When does the finite-range well 2 − r first bind in two dimensions, |m| = 1? Pointwise and averaged bounds

Take H = −∇² − g v(r) (ħ = 1, mass ½) in the continuum in two dimensions, with v(r) = 2 − r for r < 1 and v = 0 beyond. Bound states with |m| = 1 appear at g = g₁, g₂, …. Write the radial function at zero energy as r f, and bound g₁ by iterating from f₀ = 1 − r²/2. Compare the start 1 − r⁴/3, and the case of |m| = 2.

Bounds are rounded outwards (lower ones down, upper ones up), and Temple's parameter ρ is rounded down. Errors and gaps come from the printed numbers.

Let h = Gf be the bounded solution of −h″ − 3h′/r = v f on r ≤ 1 with h′(1) = −2h(1), which joins on to the radial function 1/r outside. G has a positive kernel and eigenvalues 1/gⱼ, so g₁ lies between the extremes of f/Gf for any positive f (Collatz–Wielandt). Put fₙ₊₁ = Gfₙ.

v f₀ = 2 − r − r² + r³/2
f₁ = 31/120 − r²/4 + r³/15 + r⁴/24 − r⁵/70
f₀/f₁ has its minimum 1/(31/120) = 120/31 ≈ 3.8710 at r = 0, and has its maximum (1/2)/(43/420) = 210/43 ≈ 4.8837 at r = 1. Indeed f₀ − (120/31)f₁ = r²(203 − 112r − 70r² + 24r³)/434 ≥ 0.
v f₁ = 31/60 − 31r/120 − r²/2 + 23r³/60 + r⁴/60 − 59r⁵/840 + r⁶/70
f₂ = 2321/39200 − 31r²/480 + 31r³/1800 + r⁴/48 − 23r⁵/2100 − r⁶/2880 + 59r⁷/52920 − r⁸/5600
f₁/f₂ has its minimum (31/120)/(2321/39200) = 30380/6963 ≈ 4.3631 at r = 0, and has its maximum (43/420)/(6749/302400) = 30960/6749 ≈ 4.5873 at r = 1. Then f₃ and f₄ are found in the same way, but not written out.

G is symmetric, so aᵢ₊ⱼ = ∫₀¹ r³ v fᵢ fⱼ dr depends only on i + j, and each aₖ/aₖ₊₁ is a Rayleigh quotient above g₁.
a₀ = 1/2 − 1/5 − 1/3 + 1/7 + 1/16 − 1/36 = 727/5040 ≈ 0.1442460
a₁ = 31/240 − 31/600 − 91/720 + 41/560 + 1/30 − 11/378 + 1/1680 + 59/18480 − 1/1680 = 943/29700 ≈ 0.03175084, a₀/a₁ = 119955/26404 ≈ 4.543062
a₂ ≈ 0.0070127273, a₁/a₂ ≈ 4.527603
a₃ ≈ 0.0015499748, a₂/a₃ ≈ 4.524414
a₄ ≈ 0.00034263097, a₃/a₄ ≈ 4.523744

Temple's inequality needs a number ρ ≤ g₂. Here Tr G = ∫₀¹ r v dr/2 = 1/3 ≈ 0.33333, so g₁ ≤ a₁/a₂ ≤ 4.528 gives g₂ ≥ 1/(1/3 − 1/4.528) ≥ 8.89. With ρ = 8.89, g₁ ≥ (ρaₖ₊₁ − aₖ)/(ρaₖ₊₂ − aₖ₊₁) if the numerator is positive, and k = 0 gives about 0.138019/0.0305923. The row for fₙ gives the extremes of fₙ₋₁/fₙ, and then Temple's lower and Rayleigh's upper bound from the unrounded moments up to a₂ₙ, each pair with its relative gap.

iterate | least ratio | greatest | gap/g₁ | Temple | Rayleigh | gap/g₁
f₁ | 3.87 | 4.89 | 23% | 4.511 | 4.5277 | 0.37%
f₂ | 4.36 | 4.588 | 5.0% | 4.52304 | 4.52375 | 0.016%
f₃ | 4.486 | 4.537 | 1.1% | 4.523541 | 4.5235722 | 0.00069%
f₄ | 4.5154 | 4.5263 | 0.24% | 4.5235630 | 4.52356442 | 0.000031%

A validated node count gives 4.523564051 < g₁ < 4.523564053, and g₂ ≈ 21.28. Measured from the middle of that interval, the last step divided the least ratio's error by 4.6 and Rayleigh's by 22. Knowing g₂ ≥ 21.2 would raise Temple's bound at f₂ to 4.5235622, and cut its error from 0.012% to 0.000041%.

Starting instead from f₀ = 1 − r⁴/3:
v f₀ = 2 − r − 2r⁴/3 + r⁵/3
f₁ = 19/63 − r²/4 + r³/15 + r⁶/72 − r⁷/189
f₀/f₁ has its minimum 1/(19/63) = 63/19 ≈ 3.3158 at r = 0, and has its maximum (2/3)/(137/1080) = 720/137 ≈ 5.2555 at r = 1. Indeed f₀ − (63/19)f₁ = r²(1890 − 504r − 760r² − 105r⁴ + 40r⁵)/2280 ≥ 0.
v f₁ = 38/63 − 19r/63 − r²/2 + 23r³/60 − r⁴/15 + r⁶/36 − 37r⁷/1512 + r⁸/189
f₂ = 27779/388800 − 19r²/252 + 19r³/945 + r⁴/48 − 23r⁵/2100 + r⁶/720 − r⁸/2880 + 37r⁹/149688 − r¹⁰/22680
f₁/f₂ has its minimum (19/63)/(27779/388800) = 820800/194453 ≈ 4.2211 at r = 0, and has its maximum (137/1080)/(13613/498960) = 63294/13613 ≈ 4.6495 at r = 1.
a₀ = 1/2 − 1/5 − 1/6 + 2/27 + 1/54 − 1/117 = 763/3510 ≈ 0.2173789
a₁ = 70769/1496880 ≈ 0.04727767, a₀/a₁ = 4230072/919997 ≈ 4.597919
a₂ ≈ 0.01041635, a₁/a₂ ≈ 4.538794
So a₁/a₂ gives g₁ ≤ 4.539, an error of 0.34% instead of 0.091%, and f₁/f₂ lies between 4.22 and 4.65, a gap of 9.5% instead of 5.0%.

For |m| = 2, the radial function is r²f, −h″ − 5h′/r = v f with h′(1) = −4h(1), and aᵢ₊ⱼ = ∫₀¹ r⁵ v fᵢ fⱼ dr. From f₀ = 1 − 2r²/3:
v f₀ = 2 − r − 4r²/3 + 2r³/3
f₁ = 7/60 − r²/6 + r³/21 + r⁴/24 − 2r⁵/135
f₀/f₁ has its minimum 1/(7/60) = 60/7 ≈ 8.5714 at r = 0, and has its maximum (1/3)/(37/1512) = 504/37 ≈ 13.622 at r = 1.
v f₁ = 7/30 − 7r/60 − r²/3 + 11r³/42 + r⁴/28 − 77r⁵/1080 + 2r⁶/135
f₂ = 1/90 − 7r²/360 + r³/180 + r⁴/96 − 11r⁵/1890 − r⁶/1680 + r⁷/1080 − r⁸/6480
f₁/f₂ has its minimum (7/60)/(1/90) = 21/2 = 10.5 at r = 0, and has its maximum (37/1512)/(181/90720) = 2220/181 ≈ 12.265 at r = 1.
a₀ = 1/3 − 1/7 − 1/3 + 4/27 + 4/45 − 4/99 = 559/10395 ≈ 0.05377585
a₁ = 265/58968 ≈ 0.004493963, a₀/a₁ = 174408/14575 ≈ 11.96624
a₂ ≈ 0.00037956567, a₁/a₂ = 14866500/1255643 ≈ 11.83975
a₃ ≈ 0.000032166682, a₂/a₃ ≈ 11.79996
a₄ ≈ 2.7289824×10⁻⁶, a₃/a₄ ≈ 11.78706
Tr G² = 1/120 ≈ 0.0083333 and g₁ ≤ a₁/a₂ ≤ 11.84 allow ρ = 28.8. Temple's quotient at f₂ is about 0.000546835/0.0000464280, so the moments give 11.7781 ≤ g₁ ≤ 11.7871, while f₁/f₂ lies between 10.5 and 12.27. These gaps are 0.076% and 15% of the node count's g₁ ≈ 11.78.